Magnetization curves of an Ising model on the fcc lattice, with J₁, J₂, J₃ and J₅

The infinite fcc lattice consists of the integer points (x, y, z) with x + y + z even, with metric R² = x² + y² + z². Each site has a spin σ = ±1, and H = Σ J σᵢσⱼ, counting each pair once, with couplings labelled by symmetry class.

class | R² | example | pairs per site
1 | 2 | (0,0,0) to (1,1,0) | 6
2 | 4 | (0,0,0) to (2,0,0) | 3
3 | 6 | (0,0,0) to (2,1,1) | 12
5 | 10 | (0,0,0) to (3,1,0) | 12

Bound the least energy per site E₀ at each magnetization M from 0 to 1, for (J₁, J₂, J₃, J₅) = (5, −2, 1, 1), (4, −4, −1, 2), (10, 1, 9, 9) and (10, 5, −2, −1).

With spatial averages M = ⟨σ⟩ and C = ⟨σᵢσⱼ⟩, the energy per site is E = 6J₁C₁ + 3J₂C₂ + 12J₃C₃ + 12J₅C₅. An inequality that holds in every state of a small cluster can be averaged over all the cluster's symmetry images. That makes it a linear constraint on these moments in any configuration, periodic or not. Below, a, b, c, … are the values on a cluster's sites, in order, and brackets give the classes of their pairs. Coexisting domains of two structures attain the chord between their points (M, E). Kanamori's method proves a chord to be E₀ by writing E minus the chord as a sum of nonnegative terms.

For (5, −2, 1, 1), E = 30C₁ − 6C₂ + 12C₃ + 12C₅. A search of periodic cells suggests these structures, with moments (M, C₁, C₂, C₃, C₅):
I: σ = −1 only where y ≡ 0 mod 2 (2-site cell, L1₀ order); (0, −1/3, 1, −1/3, −1/3); E = −24
II: σ = −1 only at (0,0,0), with periods (2,0,0), (0,2,0), (0,0,2) (4-site cell, L1₂ order); (1/2, 0, 1, 0, 0); E = −6
III: σ = +1 everywhere; (1, 1, 1, 1, 1); E = 48

On the triangle a (−2,0,0), b (0,0,0), c (1,1,0) [bc in class 1; ab in 2; ac in 5], ⟨(a−b+c)²⟩ = 3 − 2C₁ − 2C₂ + 2C₅ ≥ 1, as the sum is odd, so L₁ = 1 − C₁ − C₂ + C₅ ≥ 0.
On the tetrahedron a (1,−1,0), b (0,2,0), c (−1,0,1), d (2,1,1) [ac, ad, bc, bd in 3; ab, cd in 5], ⟨(a+b+c+d−1)²⟩ = 5 − 8M + 8C₃ + 4C₅ ≥ 1, so L₂ = 1 − 2M + 2C₃ + C₅ ≥ 0.
On the regular tetrahedron a (0,0,0), b (1,1,0), c (1,0,1), d (0,1,1) [all pairs in class 1], ⟨(a+b+c+d−1)²⟩ = 5 − 8M + 12C₁ ≥ 1, so L₃ = 1 − 2M + 3C₁ ≥ 0.
Chord I–II is exact, as E − (36M − 24) = 6L₁ + 6L₂ + 12L₃ ≥ 0.
On (0,0,0), (3,1,0) [in class 5], L₄ = ⟨(1−a)(1−b)⟩ = 1 − 2M + C₅ ≥ 0.
On (0,0,0), (2,1,1) [in class 3], L₅ = ⟨(1−a)(1−b)⟩ = 1 − 2M + C₃ ≥ 0.
On (0,0,0), (1,1,0) [in class 1], L₆ = ⟨(1−a)(1−b)⟩ = 1 − 2M + C₁ ≥ 0.
Chord II–III is exact, as E − (108M − 60) = 12L₄ + 12L₅ + 30L₆ + 6(1 − C₂) ≥ 0.

So in a field, with energy E − hM, M = 0 for 0 < h < 36, M = 1/2 for 36 < h < 108 and M = 1 for h > 108. A linear program at fixed M also bounds E₀, starting from the range that the one-site moment leaves each term alone (Fréchet's inequalities). The table gives its bound at the M of I and II as larger clusters are admitted, and the worst gap there, relative to the 24 by which I beats a random arrangement with the same M, which has E = 0.

M | 0 | 1/2 | gap
each term alone (Fréchet) | −60 | −6 | 150%
plus L on ≤ 3 sites | −60 | −6 | 150%
plus L on ≤ 4 sites | −24 | −6 | 0

For (4, −4, −1, 2), E = 24C₁ − 12C₂ − 12C₃ + 24C₅. The candidates are:
I: M = 0, E = −24
IV: σ = −1 only where 2x + z ≡ 0 mod 4 (4-site cell, D0₂₂ order); (1/2, 0, 2/3, 1/3, 0); E = −12
III: M = 1, E = 24

On (0,0,0), (2,0,0), (0,1,1) [ac in 1; ab in 2; bc in 3], (a−b+c)² ≥ 1 gives L₇ = 1 + C₁ − C₂ − C₃ ≥ 0.
On the tetrahedron a (0,0,0), b (3,1,0), c (3,0,1), d (0,1,1) [ad, bc in 1; ab, ac, bd, cd in 5], ⟨(a+b+c+d−1)²⟩ = 5 − 8M + 4C₁ + 8C₅ ≥ 1, so L₈ = 1 − 2M + C₁ + 2C₅ ≥ 0.
Chord I–IV is exact, as E − (24M − 24) = 12L₇ + 12L₈ ≥ 0.
Chord IV–III is exact, as E − (72M − 48) = 24L₄ + 12L₆ + 12L₇ ≥ 0.
So M = 0 for 0 < h < 24, M = 1/2 for 24 < h < 72 and M = 1 for h > 72. At M = 0 the linear program's bound, with Fréchet's inequalities always kept, drops from −24 to −40 without L₇ and −40 without L₈. No other single L matters there.

For (10, 1, 9, 9), E = 60C₁ + 3C₂ + 108C₃ + 108C₅. The candidates are:
I: M = 0, E = −89
V: σ = −1 only at (0,0,0), (1,1,0), (1,1,2), with periods (2,2,0), (2,0,2), (0,2,2) (8-site cell); (1/4, −1/6, 1/2, −1/6, −1/6); E = −89/2
II: M = 1/2, E = 3
VI: σ = −1 only at (0,0,0), with periods (2,2,0), (2,0,2), (0,2,2) (8-site cell); (3/4, 1/2, 1/2, 1/2, 1/2); E = 279/2
III: M = 1, E = 279

On a (1,0,−1), b (1,−1,0), c (0,0,0), d (2,0,0), e (1,1,0), f (0,−1,1), g (1,0,1), k (0,1,1) [ab, ac, ad, ae, bc, bd, bf, bg, ce, cf, cg, ck, de, dg, eg, ek, fg, gk in 1; ag, be, cd, fk in 2; af, ak, bk, df, dk, ef in 3], ⟨(a+b+c+d+e+f+g+k−1)²⟩ = 9 − 16M + 36C₁ + 8C₂ + 12C₃ ≥ 1, so L₉ = 2 − 4M + 9C₁ + 2C₂ + 3C₃ ≥ 0.
Chord I–V is exact, as E − (178M − 89) = (207/4)L₂ + (49/8)L₃ + (225/8)L₈ + (3/2)L₉ ≥ 0.
On the sites of L₉, ⟨(a+b+c+d+e+f+g+k−3)²⟩ = 17 − 48M + 36C₁ + 8C₂ + 12C₃ ≥ 1, so L₁₀ = 4 − 12M + 9C₁ + 2C₂ + 3C₃ ≥ 0.
Chord V–II is exact, as E − (190M − 92) = (207/4)L₂ + (49/8)L₃ + (225/8)L₈ + (3/2)L₁₀ ≥ 0.
On the sites of L₉, ⟨(a+b+c+d+e+f+g+k−5)²⟩ = 33 − 80M + 36C₁ + 8C₂ + 12C₃ ≥ 1, so L₁₁ = 8 − 20M + 9C₁ + 2C₂ + 3C₃ ≥ 0.
Chord II–VI is exact, as E − (546M − 270) = 108L₄ + (207/2)L₅ + (93/2)L₆ + (3/2)L₁₁ ≥ 0.
On (0,0,0), (2,0,0) [in class 2], L₁₂ = ⟨(1−a)(1−b)⟩ = 1 − 2M + C₂ ≥ 0.
Chord VI–III is exact, as E − (558M − 279) = 108L₄ + 108L₅ + 60L₆ + 3L₁₂ ≥ 0.
So M = 0 for 0 < h < 178, M = 1/4 for 178 < h < 190, M = 1/2 for 190 < h < 546, M = 3/4 for 546 < h < 558 and M = 1 for h > 558. At M = 0 the linear program's bound drops from −89 to −163 without L₂, −870/7 without L₈ and −92 without L₉. No other single L matters there.

For (10, 5, −2, −1), E = 60C₁ + 15C₂ − 24C₃ − 12C₅. The candidates are:
VII: σ = −1 only where 3x + 2y − z ≡ 0, 1, 3, 6 mod 8 (8-site cell); (0, −1/6, −1/3, 1/6, 1/6); E = −21
VIII: σ = −1 only where x − z ≡ 0 mod 3 (3-site cell); (1/3, −1/9, 1/9, 1/3, 1/9); E = −43/3
IX: σ = −1 only where 3x + 5y − z ≡ 0 mod 12 (6-site cell); (2/3, 1/3, 1/3, 5/9, 4/9); E = 19/3
III: M = 1, E = 39

On the regular octahedron a (1,0,−1), b (1,−1,0), c (0,0,0), d (2,0,0), e (1,1,0), f (1,0,1) [ab, ac, ad, ae, bc, bd, bf, ce, cf, de, df, ef in 1; af, be, cd in 2], ⟨(a+b+c+d+e+f−1)²⟩ = 7 − 12M + 24C₁ + 6C₂ ≥ 1, so L₁₃ = 1 − 2M + 4C₁ + C₂ ≥ 0.
On a (1,0,−1), b (0,1,−1), c (2,1,−1), d (1,2,−1), e (0,0,0), f (2,0,0), g (−1,1,0), k (3,1,0), l (0,2,0), m (2,2,0), o (1,0,1), p (0,1,1), r (2,1,1), s (1,2,1), add these lines, whose means follow the arrows:
  4(g + k) − 4(a + d + o + s) → −8M
  3(bg + ck + eg + fk + gl + gp + km + kr) + 2(be + bl + cf + cm + ep + fr + lp + mr) → 40C₁
  4(ad + ao + ds + os) + 2(bp + cr + el + fm) − 2(bc + ef + lm + pr) → 16C₂
  −2(bf + bm + ce + cl + er + fp + lr + mp) − 4(ag + ak + dg + dk + go + gs + ko + ks) → −48C₃
  −3(bk + cg + ek + fg + gm + gr + kl + kp) → −24C₅
  4(as + do) − 2(br + cp + em + fl) → 0, in a further class 4, with R² = 8
Over 2¹⁴ states the least sum is −24, so L₁₄ = 3 − M + 5C₁ + 2C₂ − 6C₃ − 3C₅ ≥ 0.
On a (1,0,−1), b (0,1,−1), c (2,1,−1), d (1,2,−1), e (0,0,0), f (2,0,0), g (−1,1,0), k (1,1,0), l (3,1,0), m (0,2,0), o (2,2,0), p (1,0,1), r (0,1,1), s (2,1,1), t (1,2,1), add:
  4(ak + dk + kp + kt) + 3(bg + cl + eg + fl + gm + gr + lo + ls) + 2(be + bm + cf + co + er + fs + mr + os) → 56C₁
  4(ad + ap + dt + pt) + 2(br + cs + em + fo) − 2(bc + ef + mo + rs) − 4(gk + kl) → 8C₂
  −2(bf + bo + ce + cm + es + fr + ms + or) − 4(ag + al + dg + dl + gp + gt + lp + lt) → −48C₃
  −3(bl + cg + el + fg + go + gs + lm + lr) → −24C₅
  4(at + dp) − 2(bs + cr + eo + fm) → 0, in class 4
Over 2¹⁵ states the least sum is −24, so L₁₅ = 3 + 7C₁ + C₂ − 6C₃ − 3C₅ ≥ 0.
Chord VII–VIII is exact, as E − (20M − 21) = 9L₁₃ + 2L₁₄ + 2L₁₅ ≥ 0.
On the tetrahedron a (0,−1,−1), b (2,0,0), c (1,1,0), d (1,0,1) [bc, bd, cd in 1; ab, ac, ad in 3], ⟨(b+c+d−a−1)²⟩ = 5 − 4M + 6C₁ − 6C₃ ≥ 1, so L₁₆ = 2 − 2M + 3C₁ − 3C₃ ≥ 0.
On the sites of L₁₃, ⟨(a+b+c+d+e+f−3)²⟩ = 15 − 36M + 24C₁ + 6C₂ ≥ 1, so L₁₇ = 7 − 18M + 12C₁ + 3C₂ ≥ 0.
On a (1,0,−1), b (0,1,−1), c (0,0,0), d (3,1,0), e (2,2,0), f (1,3,0), g (1,0,1), k (0,1,1) [ab, ac, bc, cg, ck, de, ef, gk in 1; ag, bk in 2; ad, ae, ak, be, bf, bg, dg, eg, ek, fk in 3; ce, df in 4; af, bd, cd, cf, dk, fg in 5], ⟨(a+b+c−d−e−f+g+k−1)²⟩ = 9 − 4M + 16C₁ + 4C₂ − 12C₃ − 12C₅ ≥ 1, so L₁₈ = 2 − M + 4C₁ + C₂ − 3C₃ − 3C₅ ≥ 0.
Chord VIII–IX is exact, as E − (62M − 35) = 2L₁₄ + 2L₁₆ + 3L₁₇ + 2L₁₈ ≥ 0.
Chord IX–III is exact, as E − (98M − 59) = 32L₆ + 11L₁₂ + 4L₁₆ + 4L₁₈ ≥ 0.
So M = 0 for 0 < h < 20, M = 1/3 for 20 < h < 62, M = 2/3 for 62 < h < 98 and M = 1 for h > 98. At M = 0 the linear program's bound drops from −21 to −1794/73 without L₁₃, −23 without L₁₄ and −23 without L₁₅. No other single L matters there.

The searches whose results were kept took 1 s, with candidate clusters and inequalities already listed.